Choosing N-representability conditions beyond P, Q and G: 7 electrons in 7 orbitals of the pentadienyl radical with the three bonds at C5 in one plane

The pentadienyl radical (C₅H₇, SMILES C=C[CH]C=C, with its heavy atoms numbered from the left), with the three bonds at C5 in one plane. Bond lengths in Å: C1–C2, C4–C5 1.35; C5–H11 1.08. We keep 7 electrons in 7 atom-centred combinations of ROHF/6-31G orbitals of the doublet, and freeze the other 30. They are 1 = sp(C5→H11), 2 = s(H11), 3 = p(C1), 4 = p(C2), 5 = p(C4), 6 = p(C5), 7 = p(C3).

H = Σ h_pq E_pq + ½ Σ (pq|rs)(E_pq E_rs − δ_qr E_ps), where E_pq = a_p†a_q + b_p†b_q, and a and b annihilate up and down electrons. Our bounds are for this finite model, defined by these rounded integrals, with h_pq = h_qp, (pq|rs) = (qp|rs) = (rs|pq) and all others zero. All energies are in millihartree.
h11 = −2275, h22 = −1864, h33 = −1332, h44 = −1583, h55 = −1858, h66 = −2058, h77 = −1775, h12 = −436, h34 = −131, h35 = −1, h36 = 6, h37 = 6, h45 = 8, h46 = −2, h47 = −123, h56 = −113, h57 = −123, h67 = −6
(11|11) = 809, (11|22) = 499, (11|33) = 107, (11|44) = 137, (11|55) = 315, (11|66) = 600, (11|77) = 207, (22|22) = 820, (22|33) = 103, (22|44) = 125, (22|55) = 228, (22|66) = 374, (22|77) = 187, (33|33) = 590, (33|44) = 326, (33|55) = 138, (33|66) = 106, (33|77) = 203, (44|44) = 631, (44|55) = 202, (44|66) = 138, (44|77) = 319, (55|55) = 631, (55|66) = 326, (55|77) = 320, (66|66) = 590, (66|77) = 203, (77|77) = 606
(12|12) = 13, (15|15) = 1, (16|16) = 66, (26|26) = 5, (34|34) = 6, (47|47) = 4, (56|56) = 6, (57|57) = 4
(11|34) = −1, (11|35) = 1, (11|36) = −4, (11|45) = −1, (11|46) = 2, (11|47) = −2, (11|56) = −17, (11|57) = −4, (11|67) = 9, (22|12) = 21, (22|34) = −1, (22|35) = 1, (22|36) = −1, (22|45) = −1, (22|47) = −1, (22|56) = −6, (22|67) = 4, (33|34) = −10, (33|35) = 2, (33|36) = −3, (33|37) = 7, (33|45) = −1, (33|46) = 2, (33|47) = −4, (33|56) = −1, (33|57) = −1, (44|34) = −13, (44|35) = −1, (44|36) = −1, (44|37) = 3, (44|45) = 1, (44|46) = 2, (44|47) = −7, (44|56) = −3, (44|57) = −2, (55|12) = −6, (55|34) = −3, (55|35) = 2, (55|36) = −1, (55|45) = 1, (55|46) = −1, (55|47) = −2, (55|56) = −13, (55|57) = −7, (55|67) = 3, (66|12) = −11, (66|34) = −1, (66|35) = 2, (66|36) = −3, (66|45) = −1, (66|46) = 2, (66|47) = −1, (66|56) = −10, (66|57) = −4, (66|67) = 7, (77|12) = 1, (77|34) = −5, (77|35) = −1, (77|37) = 5, (77|46) = −1, (77|47) = −6, (77|56) = −5, (77|57) = −6, (77|67) = 5
(12|56) = 1, (12|57) = 1, (13|16) = −1, (15|16) = −6, (16|17) = 2, (16|25) = 1, (16|26) = 4, (34|37) = −1, (56|67) = −1

How cheaply can we bound the energy E of the lowest doublet to within 0.5? The variational 2-RDM (two-electron reduced density matrix) lower bound, or bootstrap, is a semidefinite program. Its unknowns are the one- and two-body moments (expectation values), and it minimizes ⟨H⟩ under conditions that the true state meets. The moments that it finds, the minimizer, need not be those of any state. They can be taken real, and averaged over spin rotations and the changes of orbitals' signs that leave H unchanged. For an open shell, averaging over rotations makes the program smaller but the bound weaker. We start with the sum rules ⟨N⟩ = 7, ⟨E_pq N⟩ = 7⟨E_pq⟩ and ⟨S²⟩ = ¾, and with ⟨O†O⟩ ≥ 0 for every O that removes two electrons (the P condition), adds two (Q) or moves one (G). At each step we try further conditions, going on to larger ones, up to a limit, if none gains much. We shortlist them by their results, and from that list keep the cheapest that meets the target, or else the cheapest that gains at least half as much as the best.

For orbital 1, say, α1 = a1†a1, β1 = b1†b1, α1′ = 1 − α1, n1 = E11, q1 = n1 − 1, S1 is its spin, and s1 projects on single occupation. A configuration lists the number of electrons in each orbital. The upper bound comes from a trial state, here the lowest doublet eigenvector, at −8866.63. Its main configurations, with their weights rounded down, are 1111111 22.8%, 2011111 10.3%, 0211111 6.0%, 1111021 4.3%, 1120111 4.2%, 1102111 3.7%. Numbers are computed in floating point unless they are called proved. Proved bounds are rounded outwards. Unproved energies and gains can be off by 1 in their last digit, as we round them so that they add up. Working uses the printed numbers, an expectation value given without working uses the unrounded moments, and a 0 may be a small number rounded.

Step 1. P, Q and G give −8876.82, which leaves a gap of 10.19. We show a few of the moments, rounded, in units of 10⁻⁵. We mostly pick ones that differ a lot from the trial state's, or that a test below depends on.
moment | meaning | trial state | minimizer
S1·S2 | spin correlation of sp(C5→H11) and s(H11) | −43345 | −43734
S1·S3 | spin correlation of sp(C5→H11) and p(C1) | 280 | 517
S1·S6 | spin correlation of sp(C5→H11) and p(C5) | 1947 | 3582
S5·S7 | spin correlation of p(C4) and p(C3) | −18938 | −22456
E74 | an electron from p(C2) to p(C3) | 48482 | 49733
E75 | an electron from p(C4) to p(C3) | 48680 | 50413
E74E57 | electrons from p(C2) to p(C3) and from p(C3) to p(C4) | 21623 | 29922
Against the trial state, the minimizer changes the terms of H that move no electrons by −13.3. Among the others, it saves most on moving an electron from p(C4) to p(C3) (−4.9), then an electron from p(C2) to p(C3) (−3.5).

Erdahl's T1 condition is ⟨O†O + OO†⟩ ≥ 0 for any sum O of products of three annihilators. The three-body terms cancel. T2 is like T1, but for products of a creator followed by two annihilators. The negative eigenvalues of the whole T1 matrix, over spin orbitals, add up to −33680 in those units, with most weight on products of the orbitals 567 (10%), 347 (10%), 346 (5%) and 456 (5%). Those of T2 add up to −144476, led by 5†57 (3%), 4†47 (3%), 6†56 (2%) and 7†56 (2%).

To find the numbered tests, we scan thousands of simple inequalities at the minimizer, and pick a few that it breaks, favouring short ones with a large estimated gain. For contrast, we sometimes add one that it meets.

(1) W = 8 S1·S2 + 3 S2·S6 vanishes unless s(H11) has an unpaired electron. If only orbital 1 has one too, W ≥ −6, and if only 6 has, W ≥ −9/4. If both have, W is 11/4 in the quartet and −25/4 or ¾ in the doublets. So W ≥ −(25/4) s2.
⟨(25/4) s2 + 8 S1·S2 + 3 S2·S6⟩ = (25/4)(58373) + 8(−43734) + 3(−3602) ≈ 4153, so it holds. The trial state gives 9285.

(2) X = α1 + α2 + β3 − β1 − β2 takes integer values, so X(X − 1) ≥ 0.
⟨½X(X − 1)⟩ = ⟨β1 + β2 − α1β1 + α1α2 − β1α2 − α1β2 + β1β2 + α1β3 − β1β3 − α2β2 + α2β3 − β2β3⟩ = 55508 + 44483 − 26336 + 11 − 29166 − 29166 + 11 + 28124 − 28469 − 15296 + 22463 − 22358 = −191, which is impossible. The trial state gives 158.

(3) This tests the amplitude for moving an electron from p(C2) to p(C4) with the T1 operators u = a5a6a7 and v = a4a6a7, writing (u,v) for ⟨u†v + vu†⟩.
(u,u) = ⟨α5α6α7 + α5′α6′α7′⟩ = ⟨1 − α5 − α6 − α7 + α5α6 + α5α7 + α6α7⟩ = 100000 − 49328 − 50839 − 49646 + 7005 + 14582 + 28088 = −138, which is already impossible
(v,v) = ⟨α4α6α7 + α4′α6′α7′⟩ = ⟨1 − α4 − α6 − α7 + α4α6 + α4α7 + α6α7⟩ = 100000 − 49484 − 50839 − 49646 + 23903 + 14922 + 28088 = 16944
(u,v) = ⟨−a5†a4 + a5†a4α6 + a5†a4α7⟩ = −414 + 3678 + (−6324) = −3060
For O = 6u + v, (O,O) = 36(−138) + 16944 + 12(−3060) = −24744, which is impossible. The trial state gives 4126. Mixing in 24744/28870 ≈ 86% of the trial state would repair it, so alone it can close at most that much of the gap.

Braces limit O to some orbitals. Three sets in braces give the orbitals for each of O's three factors. Doublet or quartet limits O to that spin. We can ask that a few orbitals have a positive reduced density matrix, with only the electron numbers and spins that the other orbitals can complete. Its higher moments are new unknowns, shared with any other condition on those orbitals.
A condition's cost is its number of Lagrange multipliers: one for an equation or inequality, and r(r + 1)/2 for each spin block with r rows, which makes 3724 for P, Q and G. Its least eigenvalue is that of its matrix at the current minimizer, in the moments' units, with a row for each distinct product of operators. Its gain is the rise in the bound when we add it and solve again. A density matrix has a row for each allowed state. Higher moments are chosen to make the least eigenvalue as large as possible, even where kept conditions share them.
To search for good orbitals for a type of condition, we estimate the gains of many choices, solve with up to three of the most promising, and list the best. Other candidates may just take the orbitals of a numbered test. In all we solve with 18 conditions, and list 9.
condition | cost | least eigenvalue | gain
(3) alone | 1 | – | 0.47
(3) with any coefficients | 3 | −670 | 0.47
quartet T1 on {3,4,5,6,7} | 55 | −928 | 1.72
density matrix of {1,2,6} | 105 | −36 | 1.99
density matrix of {1,2,3} | 105 | −29 | 0.07
(1) for every choice of orbitals | 210 | – | 0.00
quartet T2 on {3,4,5,7} | 300 | −1034 | 0.82
T1 on {3,6}{3,5,7}{4,5,7} | 370 | −1408 | 3.18
T2 on {3,6,7}†{3,7}{4,5} | 378 | −1149 | 0.39
We keep quartet T1 on {3,4,5,6,7}, and the gap falls to 8.47.

Step 2. The unit is now 10⁻⁴.
moment | meaning | trial state | minimizer
q1q6 | excess electrons in sp(C5→H11) times excess electrons in p(C5) | −165 | −234
S1·S6 | spin correlation of sp(C5→H11) and p(C5) | 195 | 372
S2·S6 | spin correlation of s(H11) and p(C5) | −207 | −403
E74 | an electron from p(C2) to p(C3) | 4848 | 4905
E75 | an electron from p(C4) to p(C3) | 4868 | 4997

The negative eigenvalues of T1 add up to −1694, led by 567 (7%), 126 (5%), 347 (5%) and 467 (5%). Those of T2 add up to −7289, led by 6†56 (3%), 3†34 (2%), 7†56 (2%) and 6†67 (2%).

(4) This tests the amplitude for moving two electrons from sp(C5→H11) and p(C4) to s(H11) and p(C5) with the T1 operators u = a1a2b6, v = a1b2a6 and w = a1b1a5.
(u,u) = ⟨α1α2β6 + α1′α2′β6′⟩ = ⟨1 − α1 − α2 − β6 + α1α2 + α1β6 + α2β6⟩ = 10
(v,v) = ⟨α1β2α6 + α1′β2′α6′⟩ = ⟨1 − α1 − β2 − α6 + α1β2 + α1α6 + β2α6⟩ = 3168
(w,w) = ⟨α1β1α5 + α1′β1′α5′⟩ = ⟨1 − α1 − β1 − α5 + α1β1 + α1α5 + β1α5⟩ = 2143
(u,v) = ⟨−a2†b6†b2a6⟩ = −269
(u,w) = ⟨−a2†b6†b1a5⟩ = −110
(v,w) = ⟨a6†b2†b1a5⟩ = 1981
For O = 16u + 2v − w, (O,O) = 256(10) + 4(3168) + 2143 + 64(−269) − 32(−110) − 4(1981) = −4245, which is impossible. The trial state gives 1622.

(5) X = α1 + α2 + α6 − 1 takes integer values, so X(X − 1) ≥ 0.
⟨½X(X − 1)⟩ = ⟨1 − α1 − α2 − α6 + α1α2 + α1α6 + α2α6⟩ = 10000 − 5550 − 4449 − 5084 + 1 + 2882 + 2189 = −11, which is impossible. The trial state gives 0.

We solve with 18 conditions, and list 9.
condition | cost | least eigenvalue | gain
(5) alone | 1 | – | 0.12
(4) with any coefficients | 6 | −16 | 0.32
(5) for every choice of orbitals | 35 | – | 0.13
quartet T2 on {1,6}†{1,6,7}{2,6,7} | 78 | −18 | 0.83
doublet T1 on {4}{3,6,7}{3,4,6,7} | 78 | −75 | 0.83
density matrix of {1,2,6} | 105 | −2.7 | 2.29
T1 on {3,4}{3,4,5}{3,4,7} | 115 | −51 | 0.59
quartet T1 on {1,2,4,5,6,7} | 210 | −15 | 0.21
T1 on {3,6}{3,5,7}{4,5,7} | 370 | −76 | 1.46
We keep the density matrix of {1,2,6}, and the gap falls to 6.18.

Step 3.
moment | meaning | trial state | minimizer
s3 | p(C1) singly occupied | 7416 | 7501
S4·S7 | spin correlation of p(C2) and p(C3) | −1888 | −2030
S5·S7 | spin correlation of p(C4) and p(C3) | −1894 | −2044
E75 | an electron from p(C4) to p(C3) | 4868 | 4948
E43E74 | electrons from p(C1) to p(C2) and from p(C2) to p(C3) | 3231 | 3557

The negative eigenvalues of T1 add up to −1880, led by 567 (6%), 347 (5%), 467 (4%) and 357 (4%). Those of T2 add up to −7552, led by 6†56 (2%), 3†34 (2%), 7†56 (2%) and 6†67 (2%).

(6) This tests the amplitude for moving an electron from p(C1) to p(C3) with the T1 operators u = a3b3a4, v = a3b4a7, w = a4a7b7 and x = a3b4a6.
(u,u) = ⟨α3β3α4 + α3′β3′α4′⟩ = ⟨1 − α3 − β3 − α4 + α3β3 + α3α4 + β3α4⟩ = 213
(v,v) = ⟨α3β4α7 + α3′β4′α7′⟩ = ⟨1 − α3 − β4 − α7 + α3β4 + α3α7 + β4α7⟩ = 4038
(w,w) = ⟨α4α7β7 + α4′α7′β7′⟩ = ⟨1 − α4 − α7 − β7 + α4α7 + α4β7 + α7β7⟩ = 743
(x,x) = ⟨α3β4α6 + α3′β4′α6′⟩ = ⟨1 − α3 − β4 − α6 + α3β4 + α3α6 + β4α6⟩ = 3633
(u,v) = ⟨a7†b4†b3a4⟩ = 935
(u,w) = ⟨a7†b7†b3a3⟩ = −148
(u,x) = ⟨a6†b4†b3a4⟩ = −277
(v,w) = ⟨−a4†b7†b4a3⟩ = −935
(v,x) = ⟨−a7†a6 + a7†a6α3 + a7†a6β4⟩ = −223
(w,x) = 0
For O = 17u − 4v − 2w + x, (O,O) = 289(213) + 16(4038) + 4(743) + 3633 − 136(935) − 68(−148) + 34(−277) + 16(−935) − 8(−223) − 4(0) = −6920, which is impossible. The trial state gives 2176.

We solve with 17 conditions, and list 8.
condition | cost | least eigenvalue | gain
(6) with any coefficients | 10 | −23 | 0.51
T1 on {4}{3,7}{3,6,7} | 42 | −65 | 0.77
quartet T1 on {1,2,5,6,7} | 55 | −15 | 0.02
density matrix of {3,4,7} | 105 | −5.6 | 1.25
doublet T1 on {3,7}{4,5}{3,6,7} | 136 | −84 | 1.67
T1 on {3,7}{4,5}{3,6,7} | 157 | −84 | 1.67
quartet T2 on {3,4,5,7} | 300 | −31 | 0.18
T1 on {3,6}{3,5,7}{4,5,7} | 370 | −77 | 1.30
We keep the density matrix of {3,4,7}, and the gap falls to 4.93.

Step 4.
moment | meaning | trial state | minimizer
S2·S7 | spin correlation of s(H11) and p(C3) | −45 | −6
S4·S6 | spin correlation of p(C2) and p(C5) | −491 | −621
S5·S7 | spin correlation of p(C4) and p(C3) | −1894 | −2059
E74 | an electron from p(C2) to p(C3) | 4848 | 4895
E75 | an electron from p(C4) to p(C3) | 4868 | 4984
Against the trial state, the minimizer changes the terms of H that move no electrons by −5.9. Among the others, it saves most on moving an electron from p(C4) to p(C3) (−3.3), then an electron from p(C2) to p(C3) (−1.3).

The negative eigenvalues of T1 add up to −1751, led by 567 (7%), 347 (5%), 123 (4%) and 127 (4%). Those of T2 add up to −7555, led by 6†56 (2%), 7†56 (2%), 7†34 (2%) and 6†67 (2%).

(7) X = α3 + α4 + α5 + α6 + α7 − 2 takes integer values, so X(X − 1) ≥ 0.
⟨½X(X − 1)⟩ = ⟨3 − 2 α3 − 2 α4 − 2 α5 − 2 α6 − 2 α7 + α3α4 + α3α5 + α3α6 + α3α7 + α4α5 + α4α6 + α4α7 + α5α6 + α5α7 + α6α7⟩ = 30000 − 2(5075) − 2(4947) − 2(4929) − 2(5093) − 2(4959) + 654 + 2344 + 2749 + 2837 + 2526 + 2312 + 1524 + 678 + 1476 + 2863 = −43, which is impossible. The trial state gives 2.5.

We solve with 21 conditions, and list 10.
condition | cost | least eigenvalue | gain
(7) alone | 1 | – | 0.05
density matrix of {5,6,7} | 105 | −4.6 | 0.67
doublet T1 on {3,7}{4,5}{3,6,7} | 136 | −64 | 0.85
quartet T1 on {1,2,3,5,6,7} | 210 | −9.7 | 0.01
quartet T2 on {3,5,6,7} | 300 | −30 | 0.18
doublet T1 on {6,7}{3,5,7}{4,5,6} | 351 | −76 | 1.33
quartet T1 | 630 | −12 | 0.02
T1 on {3,5,6}{3,5,6,7}{4,5,6,7} | 685 | −85 | 1.86
T1 on {3,4,5,6,7} | 875 | −89 | 2.55
T2 on {3,4,5,6,7}†{5,6}{5,6,7} | 940 | −56 | 0.27
We keep doublet T1 on {6,7}{3,5,7}{4,5,6}, and the gap falls to 3.60.

Step 5.
moment | meaning | trial state | minimizer
S1·S3 | spin correlation of sp(C5→H11) and p(C1) | 28 | 65
S2·S3 | spin correlation of s(H11) and p(C1) | −26 | 8
S4·S6 | spin correlation of p(C2) and p(C5) | −491 | −660
S5·S7 | spin correlation of p(C4) and p(C3) | −1894 | −2086
E75 | an electron from p(C4) to p(C3) | 4868 | 5007

The negative eigenvalues of T1 add up to −1358, led by 123 (7%), 127 (5%), 567 (4%) and 126 (4%). Those of T2 add up to −5771, led by 5†67 (2%), 6†56 (2%), 3†12 (2%) and 5†56 (1%).

(8) This tests the spins and occupations of sp(C5→H11), s(H11) and p(C5) with the T1 operators u = a1a2b3, v = a1a2b7, w = a1b2a6 and x = b1a2a6.
(u,u) = ⟨α1α2β3 + α1′α2′β3′⟩ = ⟨1 − α1 − α2 − β3 + α1α2 + α1β3 + α2β3⟩ = −18, which is already impossible
(v,v) = ⟨α1α2β7 + α1′α2′β7′⟩ = ⟨1 − α1 − α2 − β7 + α1α2 + α1β7 + α2β7⟩ = −7, which is already impossible
(w,w) = ⟨α1β2α6 + α1′β2′α6′⟩ = ⟨1 − α1 − β2 − α6 + α1β2 + α1α6 + β2α6⟩ = 3055
(x,x) = ⟨β1α2α6 + β1′α2′α6′⟩ = ⟨1 − β1 − α2 − α6 + β1α2 + β1α6 + α2α6⟩ = 2730
(u,v) = ⟨−b7†b3 + b7†b3α1 + b7†b3α2⟩ = 8
(u,w) = ⟨−a6†b2†b3a2⟩ = −4
(u,x) = ⟨−a6†b1†b3a1⟩ = −6
(v,w) = ⟨−a2†b7†b2a6⟩ = 19
(v,x) = ⟨−a1†b7†b1a6⟩ = −6
(w,x) = ⟨−a1†b2†b1a2⟩ = −2886
For O = 3u − 2v + w + x, (O,O) = 9(−18) + 4(−7) + 3055 + 2730 − 12(8) + 6(−4) + 6(−6) − 4(19) − 4(−6) + 2(−2886) = −385, which is impossible. The trial state gives 58.

We solve with 13 conditions, and list 8.
condition | cost | least eigenvalue | gain
(8) alone | 1 | – | 0.02
(8) with any coefficients | 10 | −25 | 0.05
quartet T2 on {1,2,5,6,7}†{1,6}{2,6} | 120 | −10 | 0.02
T1 on {1}{1,2}{3,4,5,6,7} | 135 | −50 | 0.24
doublet T1 on {1,2}{1,2}{3,4,5,6,7} | 210 | −51 | 0.20
quartet T1 | 630 | −10 | 0.03
T1 on {3,4,5,6,7} | 875 | −80 | 1.22
T2 on {3,4,5,6,7}†{5,6}{5,6,7} | 940 | −33 | 0.03
The last addition has cut the gain of T2 on {3,4,5,6,7}†{5,6}{5,6,7} from 0.27 to 0.03. We keep T1 on {3,4,5,6,7}, and the gap falls to 2.38.

Step 6.
moment | meaning | trial state | minimizer
S1·S6 | spin correlation of sp(C5→H11) and p(C5) | 195 | 230
S3·S5 | spin correlation of p(C1) and p(C4) | −500 | −600
S4·S6 | spin correlation of p(C2) and p(C5) | −491 | −646
E75 | an electron from p(C4) to p(C3) | 4868 | 4955
E15E61 | electrons from p(C4) to sp(C5→H11) and from sp(C5→H11) to p(C5) | −4205 | −4110

The negative eigenvalues of T1 add up to −785, led by 123 (9%), 126 (9%), 125 (7%) and 127 (6%). Those of T2 add up to −3482, led by 2†12 (3%), 1†12 (2%), 6†12 (2%) and 5†12 (2%).

(9) This tests the amplitude for moving an electron from p(C4) to p(C5) with the T1 operators u = a1a2b5, v = a1a2b6, w = b1a2a6 and x = a2b2a5.
(u,u) = ⟨α1α2β5 + α1′α2′β5′⟩ = ⟨1 − α1 − α2 − β5 + α1α2 + α1β5 + α2β5⟩ = 1
(v,v) = ⟨α1α2β6 + α1′α2′β6′⟩ = ⟨1 − α1 − α2 − β6 + α1α2 + α1β6 + α2β6⟩ = 12
(w,w) = ⟨β1α2α6 + β1′α2′α6′⟩ = ⟨1 − β1 − α2 − α6 + β1α2 + β1α6 + α2α6⟩ = 2734
(x,x) = ⟨α2β2α5 + α2′β2′α5′⟩ = ⟨1 − α2 − β2 − α5 + α2β2 + α2α5 + β2α5⟩ = 2052
(u,v) = ⟨−b6†b5 + b6†b5α1 + b6†b5α2⟩ = 12
(u,w) = ⟨−a6†b1†b5a1⟩ = −27
(u,x) = ⟨a5†b2†b5a1⟩ = −15
(v,w) = ⟨−a1†b6†b1a6⟩ = 153
(v,x) = ⟨a1†b6†b2a5⟩ = −62
(w,x) = ⟨−a6†b1†b2a5⟩ = −1740
For O = 18u − 17v + 2w + x, (O,O) = 324(1) + 289(12) + 4(2734) + 2052 − 612(12) + 72(−27) + 36(−15) − 68(153) − 34(−62) + 4(−1740) = −8304, which is impossible. The trial state gives 3059.

We solve with 25 conditions, and list 12. From a long list like this one we also drop some at random, but never the best of all.
condition | cost | least eigenvalue | gain
(9) with any coefficients | 10 | −14 | 0.03
T1 on {2}{1,2}{5,6} | 24 | −29 | 0.03
T2 on {3,4,5,6,7}†{2}{1,2} | 135 | −36 | 0.16
quartet T1 | 630 | −15 | 0.05
doublet T1 on {1,6}{1,2,5,6}{1,2,4,6,7} | 820 | −37 | 0.08
T1 on {1,2,3,6,7} | 875 | −37 | 0.11
density matrix of {3,5,6,7} | 943 | −0.36 | 0.70
density matrices of {3,5,6,7} and {4,5,6,7} | 1886 | −0.43 | 0.96
T1 on {3,5,6,7}{1,3,5,6,7}{2,3,5,6,7} | 2040 | −38 | 0.18
T1 on {1,2,3,5,6,7} | 2695 | −42 | 0.25
all of T1 | 6958 | −43 | 0.54
quartet T2 | 10878 | −57 | 0.64
We keep the density matrix of {3,5,6,7}, and the gap falls to 1.68.

Step 7.
moment | meaning | trial state | minimizer
S2·S5 | spin correlation of s(H11) and p(C4) | 130 | 175
S2·S6 | spin correlation of s(H11) and p(C5) | −207 | −251
S4·S6 | spin correlation of p(C2) and p(C5) | −491 | −645
E75 | an electron from p(C4) to p(C3) | 4868 | 4919
E15E61 | electrons from p(C4) to sp(C5→H11) and from sp(C5→H11) to p(C5) | −4205 | −4131
Against the trial state, the minimizer changes the terms of H that move no electrons by −2.16. Among the others, it saves most on moving an electron from p(C4) to p(C3) (−1.43), then an electron from p(C2) to p(C3) (−0.67).

The negative eigenvalues of T1 add up to −762, led by 126 (9%), 123 (8%), 125 (7%) and 127 (4%). Those of T2 add up to −3150, led by 2†12 (3%), 1†12 (3%), 5†12 (2%) and 6†12 (2%).

(10) This tests the amplitude for moving an electron from p(C4) to p(C5) with the T1 operators u = a1a2a6, v = a1a2a5 and w = a1a2a7.
(u,u) = ⟨α1α2α6 + α1′α2′α6′⟩ = ⟨1 − α1 − α2 − α6 + α1α2 + α1α6 + α2α6⟩ = 0
(v,v) = ⟨α1α2α5 + α1′α2′α5′⟩ = ⟨1 − α1 − α2 − α5 + α1α2 + α1α5 + α2α5⟩ = 7
(w,w) = ⟨α1α2α7 + α1′α2′α7′⟩ = ⟨1 − α1 − α2 − α7 + α1α2 + α1α7 + α2α7⟩ = 13
(u,v) = ⟨−a6†a5 + a6†a5α1 + a6†a5α2⟩ = −12
(u,w) = ⟨−a7†a6 + a7†a6α1 + a7†a6α2⟩ = 6
(v,w) = ⟨−a7†a5 + a7†a5α1 + a7†a5α2⟩ = 2
For O = 4u + 3v − w, (O,O) = 16(0) + 9(7) + 13 + 24(−12) − 8(6) − 6(2) = −272, which is impossible. The trial state gives 22.5.

We solve with 7 conditions, and list 6.
condition | cost | least eigenvalue | gain
(10) alone | 1 | – | 0.02
(10) with any coefficients | 6 | −11 | 0.03
density matrix of {3,4,5,7} | 943 | −0.26 | 0.55
doublet T1 | 6328 | −40 | 0.29
all of T1 | 6958 | −40 | 0.29
T2 on {1,2,3,4,5,6,7}†{3,4,5,6}{1,2,4,5,6,7} | 45402 | −48 | 0.45
We keep the density matrix of {3,4,5,7}, and the gap falls to 1.13.

Step 8.
moment | meaning | trial state | minimizer
S2·S5 | spin correlation of s(H11) and p(C4) | 130 | 175
S2·S6 | spin correlation of s(H11) and p(C5) | −207 | −251
E75 | an electron from p(C4) to p(C3) | 4868 | 4896
E61² | a pair from sp(C5→H11) to p(C5) | −58 | −82
E15E61 | electrons from p(C4) to sp(C5→H11) and from sp(C5→H11) to p(C5) | −4205 | −4139

The negative eigenvalues of T1 add up to −766, led by 126 (10%), 123 (7%), 125 (7%) and 124 (5%). Those of T2 add up to −3071, led by 1†12 (3%), 6†12 (3%), 2†12 (3%) and 5†12 (3%).

(11) This tests the amplitude for moving an electron from p(C4) to p(C5) with the T1 operators u = a1a2a6 and v = a1a2a5.
(u,u) = ⟨α1α2α6 + α1′α2′α6′⟩ = ⟨1 − α1 − α2 − α6 + α1α2 + α1α6 + α2α6⟩ = 0
(v,v) = ⟨α1α2α5 + α1′α2′α5′⟩ = ⟨1 − α1 − α2 − α5 + α1α2 + α1α5 + α2α5⟩ = 8
(u,v) = ⟨−a6†a5 + a6†a5α1 + a6†a5α2⟩ = −12
For O = 2u + v, (O,O) = 4(0) + 8 + 4(−12) = −40, which is impossible. The trial state gives 2.1.

condition | cost | least eigenvalue | gain
T1 on {1,2,5,6} | 220 | −25 | 0.04
density matrix of {1,2,5,6} | 943 | −0.90 | 0.20
all of T1 | 6958 | −41 | 0.23
quartet T2 on {2,3,4,5,6,7}†{1,3,4,5,6,7}{2,3,4,5,6,7} | 8001 | −22 | 0.18
T2 on {1,2,4,5,6,7}†{1,2,5,6,7}{1,2,3,4,5,6,7} | 43845 | −52 | 0.29
T2 on {1,2,3,4,5,6,7}†{3,4,5,6}{1,2,4,5,6,7} | 45402 | −49 | 0.44
We keep all of T1, and the gap falls to 0.90.

We stop here, at our limit of eight steps.

T2′ extends T2 by letting each of its two squares add its own single annihilators, on any of the same orbitals, to O.
These eight additions cost 10335, and fall short of the target. Leaving out each addition in turn would lose 0.00, 0.10, 0.00, 0.00, 0.00, 0.46, 0.49 and 0.23. For comparison, P, Q and G would leave 2.12 with all of T1 at a cost of 6958, or 0.33 with all of T2′ at a cost of 74781.

For the member of the multiplet with Sz = S, which S₊ annihilates, instead of the average over rotations, P, Q and G alone would cost 10675 and leave an energy gap of 4.67.

For the conditions that we kept, the Lagrange multipliers write H as a constant plus terms with nonnegative expectation values (a sum-of-squares certificate, too long to print). Rounding them and the trial state, checking in exact arithmetic and rounding the result outwards proves −8867.53 ≤ E ≤ −8866.62.
Evaluating the certificate in the trial state shows where the remaining gap is, rounded so as to add up: 0.03 in P, 0.01 in Q, 0.25 in G, 0.03 in the density matrix of {1,2,6}, 0.19 in the density matrix of {3,5,6,7}, 0.03 in the density matrix of {3,4,5,7} and 0.36 in all of T1. The other conditions have under 0.01 each.